A random-field ferromagnet on the triangular lattice, repeating every 9 sites

The infinite triangular lattice consists of the integer points (x, y), with metric R² = x² + xy + y². Spins σ = ±1 have H = −Σ J σσ′ − Σ η σ, with bonds on the pairs at R² = 1. The couplings have periods (3,0) and (0,3). Counting x from 0 along each row, the rows y = 0 to 2 of a cell are abc, def, ghi. Two letters name a bond, which may cross into the next cell. Unless listed, J = 1 and η = 0.

Sample 1: η = −3 on d; η = −4 on c; η = 6 on g.
Sample 2: η = 2 on b, h; η = 3 on d; η = −4 on g.
Sample 3: η = 3 on a, e; η = −4 on i; η = 4 on g; η = −6 on c.
Sample 4: η = −2 on d; η = 2 on e; η = 4 on h; η = −5 on g; η = 5 on f.

Bound each sample's ground-state energy per cell, E₀, over all configurations of the infinite lattice.

Per cell, E = −S + 2W, where S is the sum of the strengths |J| and |η|, and W is that sum over the broken (positive) terms. A path of bonds between opposite fields, written [a…b], must break a bond or an end's field. If such paths are weighted so that those through each term add to at most its strength, their total weight is at most W. Those tried here repeat no letter and have at most 6 terms.

Sample 1 has S = 40. Its shortest candidates have 3 terms ([cg], [dg]), and the best weights give W ≥ 2. Breaking cg, dg in every cell would pay for these, but gives [cig] no break. Allowing up to 4, 5 terms (8, 40 candidates) gives 5, 6.
The certificate puts weight 1 on [cg], [dg], [cig], [ceg], [cag], [dehg]. So E₀ ≥ −40 + 2·6 = −28.
Setting σ = −1 on the whole cell breaks g (a single letter is a field), so W = 6 and E₀ = −28. The shortest paths proved 33% of W. A ground state can break terms with spare strength only at zero density, and here these are ab, ad, af, ah, bc, bd, be, bh, bi, cf, df, di, ef, fh, fi, hi, d.

Sample 2 has S = 38. Its shortest candidates have 3 terms ([dg], [gh]), and the best weights give W ≥ 2. Breaking dg, gh in every cell would pay for these, but gives [beg] no break. Allowing up to 4 terms (14 candidates) gives 4.
The certificate puts weight 1 on [dg], [gh], [bcg], [dig]. So E₀ ≥ −38 + 2·4 = −30.
Setting σ = +1 on the whole cell breaks g, so W = 4 and E₀ = −30. The shortest paths proved 50% of W. Strength is spare on ab, ac, ad, af, ag, ah, bd, be, bh, bi, ce, cf, ci, de, df, ef, eg, eh, fh, fi, hi, b, d, h.

Sample 3 has S = 47. Its shortest candidates have 3 terms ([ac], [ce], [cg], [gi]), and the best weights give W ≥ 4. Breaking ac, ce, cg, gi in every cell would pay for these, but gives [adi] no break. Allowing up to 4 terms (28 candidates) gives 10.
The certificate puts weight 1 on [ac], [cg], [ce], [afc], [abi], [cig], [cbe], [efi], [gdi], [ghi]. So E₀ ≥ −47 + 2·10 = −27.
Setting σ = +1 on the whole cell breaks c, i, so W = 10 and E₀ = −27. The shortest paths proved 40% of W. Strength is spare on ad, ag, ah, bd, bh, de, df, eg, eh, fh.

Sample 4 has S = 45. Its shortest candidates have 3 terms ([de], [df], [eg], [gh]), and the best weights give W ≥ 4. Breaking de, df, eg, gh in every cell would pay for these, but gives [dah] no break. Allowing up to 4 terms (28 candidates) gives 7.
The certificate puts weight 1 on [de], [df], [eg], [gh], [fcg], [gah], [gih]. So E₀ ≥ −45 + 2·7 = −31.
Setting σ = +1 on the whole cell breaks d, g, so W = 7 and E₀ = −31. The shortest paths proved 57% of W. Strength is spare on ab, ac, ad, af, bc, bd, be, bh, bi, ce, ci, dg, di, ef, eh, fh, fi, f, h.

All this took 0.08 s.